Delsarte–Yudin and Cohn–Woo three-point bounds for 64 particles on the sphere S⁵ with the Yukawa repulsion exp(−2.5r)/r

N = 64 classical particles lie on the unit sphere in ℝ⁶, and r is the chord between two. The energy E sums exp(−2.5r)/r over all 2016 pairs, and E₀ is its minimum.

Bounds are rounded outwards (lower ones down, upper ones up). The percentages that pairs and triples leave or close come from the printed bounds, and shares of the slack are rounded so that they add up.

Write exp(−2.5r)/r as f(t), with t = x·y = 1 − r²/2. The zonal polynomials of S⁵ are P₁ = t, P₂ = (6t² − 1)/5, P₃ = (8t³ − 3t)/5, P₄ = (80t⁴ − 48t² + 3)/35, P₅ = (24t⁵ − 20t³ + 3t)/7, P₆ = (112t⁶ − 120t⁴ + 30t² − 1)/21, … By the addition theorem, each structure factor S_k = 1 + (1/32) Σ_pairs P_k(t) is a sum of squares. For h = Σ c_k P_k,
E = 2048 c₀ − 32 h(1) + Σ_pairs (f − h) + 32 Σ_(k≥1) c_k S_k,
so E₀ ≥ 2048 c₀ − 32 h(1) if h ≤ f and c₁, c₂, … ≥ 0.

Where should h touch f? The uniform moments are ⟨t^j⟩ = 0, 1/6, 0, 1/16, 0, 1/32, … If S₁ to S_m vanished, a particle's 63 partners would have Σ t^j = 64⟨t^j⟩ − 1 = −1, 29/3, −1, 3, −1, 1, … up to j = m. Rule m, the Gauss or Radau quadrature for these sums, puts w partners at each root t of a polynomial. As f's derivatives are nonnegative, its Hermite interpolant there is an h ≤ f. Each has c_k ≥ 0, and proves E₀ ≥ 32 Σ w f. The last column is the rule's own 1 + Σ w P_(m+1)(t), which no real configuration can make negative. All entries are calculated from the unrounded t and w.
m | polynomial | t (w) | f(t) | lower bound | S_(m+1)
1 | 63t + 1 | −0.016 (63) | 0.01988 | 40.0 | −12
2 | (t + 1)(93t − 13) | −1 (8.6), 0.140 (54.4) | 0.003369, 0.02871 | 50.9 | −12
3 | 171t² + 15t − 26 | −0.436 (29.25), 0.349 (33.75) | 0.008525, 0.05049 | 62.50 | −3.3
4 | (t + 1)(104t² − 11t − 13) | −1 (1.93), −0.305 (33.74), 0.410 (27.32) | 0.003369, 0.01091, 0.06098 | 65.30 | −2.4
5 | 296t³ + 120t² − 81t − 15 | −0.694 (8.79), −0.162 (31.57), 0.451 (22.65) | 0.005449, 0.01452, 0.06947 | 66.539 | 0.94
At m = 6 the rule needs w = −3.7 at t = −1. Rule 5 has S₇ = 3.4, S₈ = 1.0, S₉ = −0.83, S₁₀ = 1.1, S₁₁ = 1.5. Imposing S_k ≥ 0 up to k = 20 gives 66.637.

For an explicit h of degree 5, round the nodes to −0.7, −0.7, −0.15, −0.15, 0.45, 0.45 (doubled where h is tangent). Calculated unrounded and shown to 6 decimals, f's divided differences are
order 0: 0.005398, 0.005398, 0.014878, 0.014878, 0.069275, 0.069275
order 1: 0.008907, 0.017235, 0.030994, 0.090661, 0.228104
order 2: 0.015142, 0.025016, 0.099446, 0.22907
order 3: 0.017952, 0.064722, 0.21604
order 4: 0.04067, 0.131581
order 5: 0.079053
h = 0.005398 + 0.008907(t + 0.7) + 0.015142(t + 0.7)² + 0.017952(t + 0.7)²(t + 0.15) + 0.04067(t + 0.7)²(t + 0.15)² + 0.079053(t + 0.7)²(t + 0.15)²(t − 0.45)
= 0.020429 + 0.044453t + 0.061831t² + 0.100332t³ + 0.139486t⁴ + 0.079053t⁵
= 0.039451 + 0.0969 P₁ + 0.121268 P₂ + 0.103881 P₃ + 0.061025 P₄ + 0.023057 P₅.
Here f − h = (t + 0.7)²(t + 0.15)²(t − 0.45)² f⁽⁶⁾(ξ)/720 ≥ 0, h(1) = 0.44558 and E₀ ≥ 66.53.

Could real particles follow rule 5? Call its shells A, B, C. The polynomials ℓ_a = Σ ℓ_ak P_k that are 1 on shell a and 0 on the others are 0.1536 − 0.4738 P₁ + 1.3664 P₂, 0.4487 − 0.7464 P₁ − 2.554 P₂, 0.3977 + 1.2202 P₁ + 1.1876 P₂. Sums of their products would be uniform averages, so a pair in shell c, at t, would carry 64 Σ ℓ_ak ℓ_bk P_k(t)/n_k − ℓ_a(1)δ_bc − ℓ_b(1)δ_ac triangles with the other sides a and b, where n_k = 1, 6, 20 counts harmonics. The table uses the unrounded t and ℓ, and takes each triangle on one of its sides.
ab on c | Gram determinant | count
AA on A | −1.116 | 0.017
AB on A | −0.147 | 0.415
AC on A | 0.267 | 7.353
BB on A | 0.429 | 16.661
BC on A | 0.39 | 14.491
CC on A | −0.171 | 0.802
BB on B | 0.913 | 14.108
BC on B | 0.768 | 11.823
CC on B | 0.501 | 6.791
CC on C | 0.573 | 11.87
The count is positive, although a negative determinant forbids the triangle, for AA on A, AB on A and CC on A.

For three distinct particles x, y, z let u = x·y, v = x·z, p = y·z − uv and q = (1 − u²)(1 − v²). The zonal polynomials of the azimuths about x become Q₀ = 1, Q₁ = p, Q₂ = (5p² − q)/4, Q₃ = (7p³ − 3pq)/4, Q₄ = (21p⁴ − 14p²q + q²)/8, Q₅ = (33p⁵ − 30p³q + 5pq²)/8, … Averaged over triples, M_k[i, j] = 62⟨u^i v^j Q_k⟩ + ⟨u^(i+j) (1 − u²)^k⟩ is positive semidefinite, by the same addition theorem, and the Gram determinant requires q ≥ p². A semidefinite program adds this up to total degree D, and interval arithmetic verifies its bound.
D | moments | nearest shells t (w) with w > 0.06, uncertified | lower bound | seconds
10 | 66 | −0.75 (5.7), −0.41 (9.8), −0.1 (25.6), 0.46 (21.8) | no gain | 0.7
12 | 101 | −0.75 (5.8), −0.41 (9.9), −0.1 (25.5), 0.46 (21.8) | no gain | 2.0
14 | 146 | …, −0.49 (2.7), −0.36 (8.5), −0.1 (24.2), 0.28 (0.5), 0.46 (21.5) | 66.649 | 6.6
16 | 203 | …, −0.4 (8.8), −0.16 (14.9), −0.04 (11.5), 0.29 (0.4), 0.46 (21.3) | 66.669 | 34

The best of 1000 numerical descents has, numerically, 9 kinds of site, with t from −1 to 0.590. Its verified energy gives 66.669 ≤ E₀ ≤ 66.986. Random positions average 92.84, so the correlation energy (the amount that the upper bound saves) is 25.85. Pairs alone leave 1.4% of the correlation energy. Triples close 0% of that at D = 10, 0% at D = 12, 3.4% at D = 14 and 9.2% at D = 16, leaving 1.2%.

At D = 16 the gain over pairs (uncertified) falls to 92% without q ≥ p², 91% without M₀, 31% without M₁, 18% without M₂, 21% without M₃, 66% without M₄ and 53% without M₅. These tests don't cover the other constraints. S₁ to S₉ are 0, 0.00021, 0, 0.0033, 0, 1.3, 2.8, 0.98, 0.048 in the relaxed optimum (where 0 means under 10⁻⁴) and 2.5×10⁻⁶, 0.0016, 0.00045, 0.032, 0.020, 1.5, 2.4, 0.77, 0.39 in the trial. On the trial, the certificate's slack comes from M₅ (26%), penalized triangles (21%), M₃ (17%), M₄ (14%), M₂ (9%) and smaller terms (13%). No pair's slack can exceed the gap, so interval bounds on it show that a ground state has every r ≥ 0.3.